Three qubits on a triangle with antisymmetric exchange, and two modes with transverse coupling

With Pauli matrices X, Y, Z and untruncated oscillators a and b, in units of a's quantum,
H = 0.5(Z₁ + Z₂ + Z₃) + 0.5(X₁Z₂ − Z₁X₂ − X₁Z₃ + Z₁X₃ + X₂Z₃ − Z₂X₃) + a†a + 1.5b†b + 0.6(X₁ + X₂ + X₃)(a + a†) + 0.3(X₁ − X₂ + X₃)(b + b†).
Bound the ground energy E from below, by sums of squares and by constraints on the ground state's moments.

Bounds are rounded outwards (lower ones down, upper ones up). Gaps and percentages come from the printed numbers, unless stated otherwise.

H is real. A Ritz state with up to 17 quanta gives E ≤ −3.48862, which is S ≈ 1.69 below the uncoupled level at −1.803. Dropping the squares A†A with A = 0.6(X₁ + X₂ + X₃) + a and 1.5A†A with A = 0.2(X₁ − X₂ + X₃) + b leaves −1.26 + 0.5(Z₁ + Z₂ + Z₃) − 0.6(X₁X₂ + X₂X₃) + 0.5(X₁Z₂ − Z₁X₂ − X₁Z₃ + Z₁X₃ + X₂Z₃ − Z₂X₃) − 0.84X₁X₃, so E ≥ −3.6638, a gap of 0.10 S.

Any other squares A†A may be dropped too, if what remains acts on the qubits alone. Letting A combine a, a†, b, b† and qubit operators of the same symmetry gives −3.5131, closing 86% of that gap. Further terms in A, the best pair first, with the runners-up in brackets:
X₁X₂a and X₁X₂a†: −3.4966, 95% closed (in their place, the pair with X₂X₃a would reach about −3.4966 and that with X₁X₃a −3.4971).
Z₃a and Z₃a†: −3.4948, 96% closed (in their place, the pair with X₁Z₂X₃a would reach about −3.4949 and that with X₁X₃a −3.4949).
iX₂Y₃a and iX₂Y₃a†: −3.4933, 97% closed (in their place, the pair with iX₁Y₃a would reach about −3.4933 and that with X₁X₃a −3.4934).
X₂X₃b and X₂X₃b†: −3.4923, 98% closed (in their place, the pair with X₁X₃b would reach about −3.4924 and that with Y₂Y₃b −3.4924).
iX₁Z₂Y₃a and iX₁Z₂Y₃a†: −3.4916, 98% closed (in their place, the pair with X₁X₃a would reach about −3.4917 and that with iX₁Y₂Z₃a −3.4917).

Allowing every A that is linear in the oscillators is the same as minimizing ⟨H⟩ over moments of degree 2 with all ⟨A†A⟩ ≥ 0, and gives −3.4899. An eigenstate also has ⟨[H, O]⟩ = 0, which that optimum violates. Of the most violated cases, these four gain most, with shares from unrounded bounds:
[H, X₂X₃a²] = −1.2(X₂a + X₃a) − 1.2X₁X₂X₃a − i(Y₂a² − Y₃a²) − 2X₂X₃a² + i(X₂Y₃a² + Y₂X₃a²) − i(X₁X₂Y₃a² − X₁Y₂X₃a²) has the mean −0.018. Imposed alone, it closes 1.3% of what is left.
[H, X₁X₂a²] = −1.2(X₁a + X₂a) − 1.2X₁X₂X₃a − i(Y₁a² − Y₂a²) − 2X₁X₂a² + i(X₁Y₂a² + Y₁X₂a²) − i(X₁Y₂X₃a² − Y₁X₂X₃a²) has the mean −0.018. Imposed alone, it closes 1.3% of what is left.
[H, X₁X₃a²] = −1.2(X₁a + X₃a) − 1.2X₁X₂X₃a + i(Y₁a² − Y₃a²) − 2X₁X₃a² + i(X₁Y₃a² + Y₁X₃a²) + i(X₁X₂Y₃a² − Y₁X₂X₃a²) has the mean −0.016. Imposed alone, it closes 1.0% of what is left.
[H, X₁Z₂a] = −0.6Z₂ − 0.6iX₁Y₂ − 0.6X₁Z₂X₃ − X₁Z₂a + iY₁Z₂a − i(X₁Y₂Z₃a − Y₁Z₂X₃a) − 1.2i(X₁Y₂a² + X₁Y₂a†a) + 0.6i(X₁Y₂ab + X₁Y₂b†a) has the mean 0.0063. Imposed alone, it closes under 1% of what is left.
A ground state has ⟨O†[H, O]⟩ ≥ 0 as well, since O cannot lower its energy. The cases that limit the fourth moments are
O = a²: ⟨1.2(X₁a†²a + X₂a†²a + X₃a†²a) + 2a†²a²⟩ ≤ 0.
O = ab: ⟨0.3(X₁a†b†a − X₂a†b†a + X₃a†b†a) + 0.6(X₁a†b†b + X₂a†b†b + X₃a†b†b) + 2.5a†b†ab⟩ ≤ 0.
O = b²: ⟨0.6(X₁b†²b − X₂b†²b + X₃b†²b) + 3b†²b²⟩ ≤ 0.

In the table O runs over the products whose commutator fits the degree, and ⟨Oᵢ†[H, Oⱼ]⟩ is a positive matrix. A row keeps the bound from a subset of its constraints if that came out higher.
constraints | moments | lower bound | gap/S | time
degree 2: squares | 491 | −3.4899 | 7.6e-4 | 0.3 s
and [H, O] | 491 | −3.48915 | 3.1e-4 | 0.4 s
and O†[H, O] | 491 | −3.48905 | 2.5e-4 | 3 s
degree 4: squares alone | 2263 | −3.4899 | 7.6e-4 | 20 s
and O†[H, O] for O = a², ab, b² | 2263 | −3.48945 | 4.9e-4 | 20 s
and [H, O] | 2263 | −3.48880 | 1.1e-4 | 30 s
and O†[H, O] | 2263 | −3.48880* | 1.1e-4 | 400 s
*Proved, but the solver was too inaccurate to tell whether these constraints give more.
Squares of degree 4 alone gain nothing, as their quartic terms cannot cancel. The solver's residuals are bounded with the ground state's ‖aᵏψ‖ ≤ 1.8ᵏ and ‖bᵏψ‖ ≤ 0.6ᵏ, which follow from taking those powers for O.

With ⟨H⟩ held below the Ritz bound, the sixth row encloses these moments of the equal mixture of ground states:
moment | first row's optimum (uncertified) | proved
⟨Z₁⟩ | −0.243 | [−0.243, −0.240]
⟨Z₂⟩ | −0.279 | [−0.280, −0.277]
⟨Z₃⟩ | −0.243 | [−0.243, −0.240]
⟨X₁Z₂⟩ | 0.001 | [−0.15, 0.15]
⟨Z₁X₂⟩ | 4e-4 | [−0.13, 0.13]
⟨X₁Z₃⟩ | 0.002 | [−0.13, 0.13]
⟨Z₁X₃⟩ | −0.002 | [−0.13, 0.13]
⟨X₂Z₃⟩ | −4e-4 | [−0.13, 0.13]
⟨Z₂X₃⟩ | −0.001 | [−0.15, 0.15]